BC₃²²⁺ as an irregular cluster: a lower bound from the local energy, built term by term

An electron moves around these fixed nuclei, with positions (x, y, z) in bohr:
  1: charge 5 at (−0.18, 0, −0.17)
  2: charge 6 at (0.22, 0.1, −0.07)
  3: charge 6 at (−0.14, 0.13, 0.12)
  4: charge 6 at (0.02, −0.23, 0.04)
E is the ground-state energy. In atomic units, without the constant repulsion between the nuclei, H = −∇²/2 + V, where V is the sum over the nuclei of −(charge)/(distance from the nucleus). Write Δ for ∇².
A variational calculation with many Gaussians gives E ≈ −71.77 (computed). The task is to prove a lower bound without a basis set.

Terms that are alike share a coefficient, and are written as sums:
  Σ is over all the nuclei
  Σ_A is over nucleus 1
  Σ_B is over nucleus 2
  Σ_C is over nucleus 3
  Σ_D is over nucleus 4
  Σ_K is over the pair (1, 3), 0.32 apart
  Σ_L is over the pair (1, 4), 0.37 apart
  Σ_M is over the pair (1, 2), 0.42 apart
  Σ_N is over the pair (2, 3), 0.41 apart
  Σ_P is over the pair (3, 4), 0.40 apart
  Σ_T is over the triple (1, 3, 4)
  Σ_U is over the triple (1, 2, 3)
Inside a sum, a, b and d are the electron's distances from the first, second and third nucleus. So |∇a| = 1 and Δa = 2/a, and c = ∇a·∇b is the cosine of the angle between the directions to the two nuclei. Also r² = x² + y² + z².

The local energy of φ = exp(−S) is
  W = Hφ/φ = V + ΔS/2 − |∇S|²/2.
For any state ψ, integration by parts gives ⟨ψ|H − W|ψ⟩ = ∫|∇ψ − ψ∇φ/φ|²/2 ≥ 0, so E ≥ inf W (Barta's inequality). Here S must be finite inside the region. It may have cusps, but no kink across a surface, which would add a delta function to W. W is concave in the coefficients of S, so optimizing them is a convex problem with one constraint for each configuration, and only a few constraints are active. Adding a multiple of f to S changes W at the rate Δf/2 − ∇S·∇f. It can raise the best bound by at most its coefficient times the sum of these rates, weighted by the active constraints' Lagrange multipliers. Limits are for ε → 0⁺. Where W diverges, the constraint is that its leading coefficient is not negative, and the rates are those of that coefficient. The rates use the printed coefficients. Multipliers and optimized values are only computed. The multipliers add up to 1, apart from those where W diverges, and negligible ones are left out. “Proved” means that W ≥ the bound was verified for all configurations by interval arithmetic on boxes, with 1/r as a coordinate far away, and with each pole bounded through its coefficient. Proved bounds are rounded down, and the gaps and their percentages come from the bounds and E as printed.

Start with S = α Σ_A(a) + β Σ_B(a) + γ Σ_C(a) + δ Σ_D(a), a product of orbitals on all the nuclei. W's poles at the nuclei must not be negative, so α ≥ 5, β ≥ 6, γ ≥ 6 and δ ≥ 6. But far away all the ∇a are parallel, so |∇S|² tends to at least 529, and the best bound is only −529/2. S needs each cusp only near its own nucleus.

Each new term comes from a scan of simple ones, with additive constants sized from the variational calculation. Every candidate in turn is added, with all the coefficients roughly optimized, and one is picked by how close its bound comes to the computed E, with a penalty for a long formula. The other candidates shown are sampled afterwards, favouring those that gain, but leaving out any that beat it or nearly tie. Pairs of the candidates shown are tried too, though some may be skipped. A pair is kept only if it looks clearly better than those tried that include the term picked and have no tiny coefficient. The search also tries dropping a term that it added earlier, or changing any additive constant in it. These tries are reported only when they are adopted.

Round 1. About 470 candidates are tried for a term ηf, including these:
  f = Σ_P(1/(a + b)), Δf = Σ_P(−2/(a(a + b)²) − 2/(b(a + b)²) + 4(1 + c)/(a + b)³).
  f = Σ_T(1/(a + b + d)).
  f = Σ_N(ln(a² + b²)), Δf = Σ_N(12/(a² + b²) − 4a²/(a² + b²)² − 4b²/(a² + b²)² − 8abc/(a² + b²)²).
  f = ln(Σ(exp(−5a))), for which, with m for the sum, ∇m = Σ((−5 exp(−5a))∇a), Δm = Σ((25 − 10/a) exp(−5a)) and Δf = Δm/m − |∇m|²/m².
With all the coefficients optimized again:
  f | best η | bound
  Σ_P(1/(a + b)) | −0.22 | −212.6
  Σ_T(1/(a + b + d)) | −0.49 | −205.9
  Σ_N(ln(a² + b²)) | no gain (meaning under about 1% of what is left to gain)
  ln(Σ(exp(−5a))) | −1.6 | −74.5
Keep ln(Σ(exp(−5a))), so that S = α Σ_A(a) + β Σ_B(a) + γ Σ_C(a) + δ Σ_D(a) + η ln(Σ(exp(−5a))).
With η = −1.64, δ = 0.6, γ = 0.84, β = 0.3 and α = 0.27, E ≥ −74.7 is proved, which leaves a gap of 2.9 to the computed E.
At the optimum, the active constraints are:
  (1) (0, −0.01, −0.05), 0.22 from nucleus 1: multiplier 0.48
  (2) (−0.2, 0.214, 0.119), 0.10 from nucleus 3: multiplier 0.32
  (3) (0.043, −0.311, 0.006), 0.091 from nucleus 4: multiplier 0.2

Round 2. About 440 candidates are tried for a term ζf, including these:
  f = Σ_A(a²/(0.5 + a)), Δf = Σ_A(6/(0.5 + a) − 6a/(0.5 + a)² + 2a²/(0.5 + a)³).
  f = ln(Σ(1/(0.5 + a)²)), for which, with m for the sum, ∇m = Σ((−2/(0.5 + a)³)∇a), Δm = Σ(6/(0.5 + a)⁴ − 4/(a(0.5 + a)³)) and Δf = Δm/m − |∇m|²/m².
  f = ln(Σ_A(exp(−6a)) + Σ_B(exp(−6a)) + Σ_C(exp(−6a)) + 30 Σ_D(exp(−6a))).
One more from the sample is left out, because its weighted sum of rates is unreliable.
With all the coefficients optimized again:
  f | rates at (1), (2), (3) | weighted sum | best ζ | bound
  Σ_A(a²/(0.5 + a)) | 2.8, −1.9, −3.0 | 0.14 | 1.1 | −74.46
  ln(Σ(1/(0.5 + a)²)) | −5.3, 7.6, 6.1 | 1.1 | 0.71 | −73.96
  ln(Σ_A(exp(−6a)) + Σ_B(exp(−6a)) + Σ_C(exp(−6a)) + 30 Σ_D(exp(−6a))) | −20, 31, −9.8 | −1.6 | −0.16 | −74.40
Keep ln(Σ(1/(0.5 + a)²)), so that S = α Σ_A(a) + β Σ_B(a) + γ Σ_C(a) + δ Σ_D(a) + η ln(Σ(exp(−5a))) + ζ ln(Σ(1/(0.5 + a)²)).
With ζ = 0.7, η = −1.92, δ = 0.71, γ = 0.9, β = 0.54 and α = 0.37, E ≥ −74 is proved, which leaves a gap of 2.2.

Round 3. About 430 candidates are tried for a term κf, including these:
  f = Σ_M(b/(0.5 + a)), Δf = Σ_M(2/(b(0.5 + a)) − 2b/(a(0.5 + a)²) − 2c/(0.5 + a)² + 2b/(0.5 + a)³).
  f = Σ_K(ln(a² + b²)), Δf = Σ_K(12/(a² + b²) − 4a²/(a² + b²)² − 4b²/(a² + b²)² − 8abc/(a² + b²)²).
  f = ln(Σ_A(exp(−8a)) + Σ_B(exp(−8a)) + 0.5 Σ_C(exp(−8a)) + Σ_D(exp(−8a))).
  f = ln(Σ_A(exp(−8a)) + Σ_B(exp(−8a)) + 5 Σ_C(exp(−8a)) + Σ_D(exp(−8a))).
  f = Σ_U(abd/(a + b + d)³).
With all the coefficients optimized again:
  f | best κ | bound
  Σ_M(b/(0.5 + a)) | 0.39 | −73.56
  Σ_K(ln(a² + b²)) | no gain
  ln(Σ_A(exp(−8a)) + Σ_B(exp(−8a)) + 0.5 Σ_C(exp(−8a)) + Σ_D(exp(−8a))) | 0.33 | −73.26
  ln(Σ_A(exp(−8a)) + Σ_B(exp(−8a)) + 5 Σ_C(exp(−8a)) + Σ_D(exp(−8a))) | no gain
  Σ_U(abd/(a + b + d)³) | −0.18 | −73.92
Keep ln(Σ_A(exp(−8a)) + Σ_B(exp(−8a)) + 0.5 Σ_C(exp(−8a)) + Σ_D(exp(−8a))), so that S = α Σ_A(a) + β Σ_B(a) + γ Σ_C(a) + δ Σ_D(a) + η ln(Σ(exp(−5a))) + ζ ln(Σ(1/(0.5 + a)²)) + κ ln(Σ_A(exp(−8a)) + Σ_B(exp(−8a)) + 0.5 Σ_C(exp(−8a)) + Σ_D(exp(−8a))).
With κ = 0.33, ζ = 0.73, η = −2.67, δ = 0.53, γ = 0.41, β = 0.31 and α = 0.14, E ≥ −73.3 is proved, which leaves a gap of 1.5.
At the optimum, the active constraints with the largest multipliers, apart from those where W diverges, are:
  (1) (−0.03, 0.02, −0.04), 0.20 from nucleus 1: multiplier 0.36
  (2) (0.042, −0.282, −0.054), 0.11 from nucleus 4: multiplier 0.25
  (3) (−0.18, 0.19, 0.14), 0.075 from nucleus 3: multiplier 0.15
  (4) (0.03, −0.19, 0.18), 0.15 from nucleus 4: multiplier 0.12

Round 4. About 420 candidates are tried for a term νf, including these:
  f = Σ_C(ln(0.5 + a)), Δf = Σ_C(2/(a(0.5 + a)) − 1/(0.5 + a)²).
  f = Σ_M(ln(0.1 + (a − b)²)), Δf = Σ_M(4(a − b)/(a(0.1 + (a − b)²)) − 4(a − b)/(b(0.1 + (a − b)²)) + 4(1 − c)/(0.1 + (a − b)²) + 8(a − b)²(c − 1)/(0.1 + (a − b)²)²).
  f = xy/√(0.05 + r²), Δf = 3r²xy/((0.05 + r²)²√(0.05 + r²)) − 7xy/((0.05 + r²)√(0.05 + r²)).
  f = xy/√(0.01 + r²), Δf = 3r²xy/((0.01 + r²)²√(0.01 + r²)) − 7xy/((0.01 + r²)√(0.01 + r²)).
  f = ln(Σ_A(exp(−12a)) + Σ_B(exp(−12a)) + Σ_C(exp(−12a)) + 0.03 Σ_D(exp(−12a))).
  f = x²y²/(0.01 + r²)³, Δf = 2x²/(0.01 + r²)³ + 2y²/(0.01 + r²)³ − 66x²y²/(0.01 + r²)⁴ + 48r²x²y²/(0.01 + r²)⁵.
With all the coefficients optimized again:
  f | best ν | bound
  Σ_C(ln(0.5 + a)) | no gain
  Σ_M(ln(0.1 + (a − b)²)) | 0.027 | −73.03
  xy/√(0.05 + r²) | 0.023 | −73.23
  xy/√(0.01 + r²) | 0.024 | −73.23
  ln(Σ_A(exp(−12a)) + Σ_B(exp(−12a)) + Σ_C(exp(−12a)) + 0.03 Σ_D(exp(−12a))) | 0.029 | −72.89
  x²y²/(0.01 + r²)³ | no gain
Keep ln(Σ_A(exp(−12a)) + Σ_B(exp(−12a)) + Σ_C(exp(−12a)) + 0.03 Σ_D(exp(−12a))), so that S = α Σ_A(a) + β Σ_B(a) + γ Σ_C(a) + δ Σ_D(a) + η ln(Σ(exp(−5a))) + ζ ln(Σ(1/(0.5 + a)²)) + κ ln(Σ_A(exp(−8a)) + Σ_B(exp(−8a)) + 0.5 Σ_C(exp(−8a)) + Σ_D(exp(−8a))) + ν ln(Σ_A(exp(−12a)) + Σ_B(exp(−12a)) + Σ_C(exp(−12a)) + 0.03 Σ_D(exp(−12a))).
With ν = 0.03, κ = 0.3, ζ = 0.72, η = −2.7, δ = 0.36, γ = 0.49, β = 0.32 and α = 0.16, E ≥ −72.94 is proved, which leaves a gap of 1.2.

So far, S = 0.16 Σ_A(a) + 0.32 Σ_B(a) + 0.49 Σ_C(a) + 0.36 Σ_D(a) − 2.7 ln(Σ(exp(−5a))) + 0.72 ln(Σ(1/(0.5 + a)²)) + 0.3 ln(Σ_A(exp(−8a)) + Σ_B(exp(−8a)) + 0.5 Σ_C(exp(−8a)) + Σ_D(exp(−8a))) + 0.03 ln(Σ_A(exp(−12a)) + Σ_B(exp(−12a)) + Σ_C(exp(−12a)) + 0.03 Σ_D(exp(−12a)))
gives E ≥ −72.94. The gap is 1.6% of the binding energy, −E.

The search went further. Those steps are left out, as each gained little or was not proved, but they did lead to a better bound. The best one proved is E ≥ −72.71, which leaves a gap of 0.94, and comes from
  S = 0.23 Σ_A(a) + 0.35 Σ_B(a) + 0.54 Σ_C(a) + 0.181 Σ_D(a) − 2.62 ln(Σ(exp(−5a))) + 0.77 ln(Σ(1/(0.5 + a)²)) + 0.24 ln(Σ_A(exp(−8a)) + Σ_B(exp(−8a)) + 0.5 Σ_C(exp(−8a)) + Σ_D(exp(−8a))) + 0.037 ln(Σ_A(exp(−12a)) + Σ_B(exp(−12a)) + Σ_C(exp(−12a)) + 0.03 Σ_D(exp(−12a))) + 0.15 Σ_L(b/(0.5 + a)) + 0.001y²/(0.05 + r²)².